Lattice gas on the strained honeycomb lattice, with V₁, V₂, V₃ and V₄

The infinite strained honeycomb lattice has sites (0,0), (0,2), repeated with periods (1,3) and (−1,3), with metric R² = 4x² + y². Each site has an occupation n = 0 or 1, and H = Σ V nᵢnⱼ, counting each pair once, with couplings labelled by symmetry class.

class | R² | example | pairs per site
1 | 4 | (0,0) to (0,2) | 1/2
2 | 5 | (1,−1) to (0,0) | 1
3 | 13 | (0,0) to (1,3) | 2
4 | 16 | (0,0) to (2,0) | 1

Bound the least energy per site E₀ at each density θ from 0 to 1/2, for (V₁, V₂, V₃, V₄) = (10, 9, 10, 6), (6, 1, 3, 2) and (12, 8, 3, 2).

With spatial averages θ = ⟨n⟩ and P = ⟨nᵢnⱼ⟩, the energy per site is E = (1/2)V₁P₁ + V₂P₂ + 2V₃P₃ + V₄P₄. An inequality that holds in every state of a small cluster can be averaged over all the cluster's symmetry images. That makes it a linear constraint on these moments in any configuration, periodic or not. Below, a, b, c, … are the values on a cluster's sites, in order, and brackets give the classes of their pairs. Coexisting domains of two structures attain the chord between their points (θ, E). Kanamori's method proves a chord to be E₀ by writing E minus the chord as a sum of nonnegative terms.

For (10, 9, 10, 6), E = 5P₁ + 9P₂ + 20P₃ + 6P₄. A search of periodic cells suggests these structures, with moments (θ, P₁, P₂, P₃, P₄):
I: the empty lattice; (0, 0, 0, 0, 0); E = 0
II: particles only at (0,0), (2,2), with periods (2,6), (−2,6) (8-site cell); (1/4, 0, 0, 0, 0); E = 0
III: particles only where x − y ≡ 0 mod 3 (6-site cell); (1/3, 0, 1/6, 0, 0); E = 3/2
IV: particles only where x ≡ 0 mod 2 (4-site cell); (1/2, 1/2, 0, 0, 1/2); E = 11/2

Chord I–II is exact, as E = 5P₁ + 9P₂ + 20P₃ + 6P₄ ≥ 0.
On the 4-site cluster a (−1,−1), b (1,−1), c (0,0), d (0,2) [cd in class 1; ac, bc in 2; ad, bd in 3; ab in 4], the integer N = a+b+c+d has ⟨N⟩ = 4θ and ⟨N²⟩ = 4θ + 2P₁ + 4P₂ + 4P₃ + 2P₄, so (N−1)(N−2) ≥ 0 gives L₁ = 1 − 4θ + P₁ + 2P₂ + 2P₃ + P₄ ≥ 0.
Chord II–III is exact, as E − (18θ − 9/2) = (9/2)L₁ + (1/2)P₁ + 11P₃ + (3/2)P₄ ≥ 0.
On the triangle a (0,0), b (2,0), c (1,3) [ac, bc in 3; ab in 4], (a+b+c−1)(a+b+c−2) ≥ 0 gives L₂ = 1 − 3θ + 2P₃ + P₄ ≥ 0.
On a (1,−3), b (1,−1), c (0,0), d (2,0), e (0,2), f (1,3), add these lines, whose means follow the arrows:
  −(a + b + d + e + f) − 2c → −7θ
  ab + ce → 2P₁
  bc + ef → 2P₂
  ac + ad + be + cf + df → 5P₃
  cd → P₄
Over 2⁶ states the least sum is −2, so L₃ = 2 − 7θ + 2P₁ + 2P₂ + 5P₃ + P₄ ≥ 0.
Chord III–IV is exact, as E − (24θ − 13/2) = 4L₁ + (3/2)L₂ + (1/2)L₃ + (13/2)P₃ ≥ 0.

So at chemical potential μ the ground state has θ = 1/4 for 0 < μ < 18 and θ = 1/3 for 18 < μ < 24. A linear program at fixed θ also bounds E₀, starting from the range that the one-site moment leaves each term alone (Fréchet's inequalities). The table gives its bound at the θ of II, III and IV as larger clusters are admitted, and the worst gap there, relative to the 9/2 by which IV beats a random arrangement with the same θ, which has E = 10.

θ | 1/4 | 1/3 | 1/2 | gap
each term alone (Fréchet) | 0 | 0 | 0 | 122%
plus L on ≤ 3 sites | 0 | 0 | 3 | 56%
plus L on ≤ 4 sites | 0 | 3/2 | 21/4 | 5.6%
plus L on ≤ 6 sites | 0 | 3/2 | 11/2 | 0

For (6, 1, 3, 2), E = 3P₁ + P₂ + 6P₃ + 2P₄. The candidates are:
I: θ = 0, E = 0
II: θ = 1/4, E = 0
III: θ = 1/3, E = 1/6
V: particles only where y ≡ 0, 5 mod 6 (4-site cell); (1/2, 0, 1/2, 0, 1/2); E = 3/2

Chord I–II is exact, as E = 3P₁ + P₂ + 6P₃ + 2P₄ ≥ 0.
Chord II–III is exact, as E − (2θ − 1/2) = (1/2)L₁ + (5/2)P₁ + 5P₃ + (3/2)P₄ ≥ 0.
Chord III–V is exact, as E − (8θ − 5/2) = (3/2)L₂ + (1/2)L₃ + 2P₁ + (1/2)P₃ ≥ 0.
So θ = 1/4 for 0 < μ < 2 and θ = 1/3 for 2 < μ < 8. At θ = 1/2 the linear program's bound, with Fréchet's inequalities always kept, drops from 3/2 to 11/10 without L₂ and 5/4 without L₃. No other single L matters there.

For (12, 8, 3, 2), E = 6P₁ + 8P₂ + 6P₃ + 2P₄. The candidates are:
I: θ = 0, E = 0
II: θ = 1/4, E = 0
VI: particles only where y ≡ 0, 5 mod 9 (6-site cell); (1/3, 0, 0, 0, 1/3); E = 2/3
VII: particles only where 6x + y ≡ 0, 3, 11, 14, 15, 23 mod 24 (16-site cell); (3/8, 0, 0, 1/8, 1/4); E = 5/4
VIII: particles only at (2,−4), (1,−1), (3,−1), (0,0), (4,2), (1,3), (3,3), (2,6), with periods (3,9), (−3,9) (18-site cell); (4/9, 0, 1/9, 2/9, 1/9); E = 22/9
IX: particles only where x + y ≡ 0 mod 4 (4-site cell); (1/2, 0, 1/4, 1/4, 0); E = 7/2

Chord I–II is exact, as E = 6P₁ + 8P₂ + 6P₃ + 2P₄ ≥ 0.
Chord II–VI is exact, as E − (8θ − 2) = 2L₁ + 4P₁ + 4P₂ + 2P₃ ≥ 0.
On (1,−1), (0,0), (0,2) [bc in 1; ab in 2; ac in 3], (a+b+c−1)(a+b+c−2) ≥ 0 gives L₄ = 1 − 3θ + P₁ + P₂ + P₃ ≥ 0.
Chord VI–VII is exact, as E − (14θ − 4) = 2L₁ + 2L₄ + 2P₁ + 2P₂ ≥ 0.
On a (−1,−3), b (1,−3), c (−1,−1), d (1,−1), e (−2,0), f (0,0), g (2,0), k (−2,2), l (0,2), m (2,2), o (−1,3), p (1,3), add:
  −(a + b) − 3(c + d + e + g + k + m) − 4(o + p) − 6(f + l) → −40θ
  4fl + 3(ac + bd) + 2(ek + gm) → 14P₁
  4(lo + lp) + 3(ce + dg) + 2(cf + df + ko + mp) → 22P₂
  2(ae + bg + fo + fp) + af + bf + ck + dm → 12P₃
  2(kl + lm + op) + ef + fg − 2ab → 6P₄
  fk + fm − (ad + bc) → 0, in a further class 5, with R² = 20
Over 2¹² states the least sum is −12, so L₅ = 6 − 20θ + 7P₁ + 11P₂ + 6P₃ + 3P₄ ≥ 0.
Chord VII–VIII is exact, as E − ((86/5)θ − 26/5) = (4/5)L₁ + 2L₄ + (2/5)L₅ + (2/5)P₁ ≥ 0.
On (1,−1), (0,0), (2,0) [ab, ac in 2; bc in 4], (a+b+c−1)(a+b+c−2) ≥ 0 gives L₆ = 1 − 3θ + 2P₂ + P₄ ≥ 0.
Chord VIII–IX is exact, as E − (19θ − 6) = L₁ + 4L₄ + L₆ + P₁ ≥ 0.
So θ = 1/4 for 0 < μ < 8, θ = 1/3 for 8 < μ < 14, θ = 3/8 for 14 < μ < 86/5 and θ = 4/9 for 86/5 < μ < 19. At θ = 1/2 the linear program's bound drops from 7/2 to 131/43 without L₄ and 17/5 without L₆. No other single L matters there.

The searches whose results were kept took 1 s.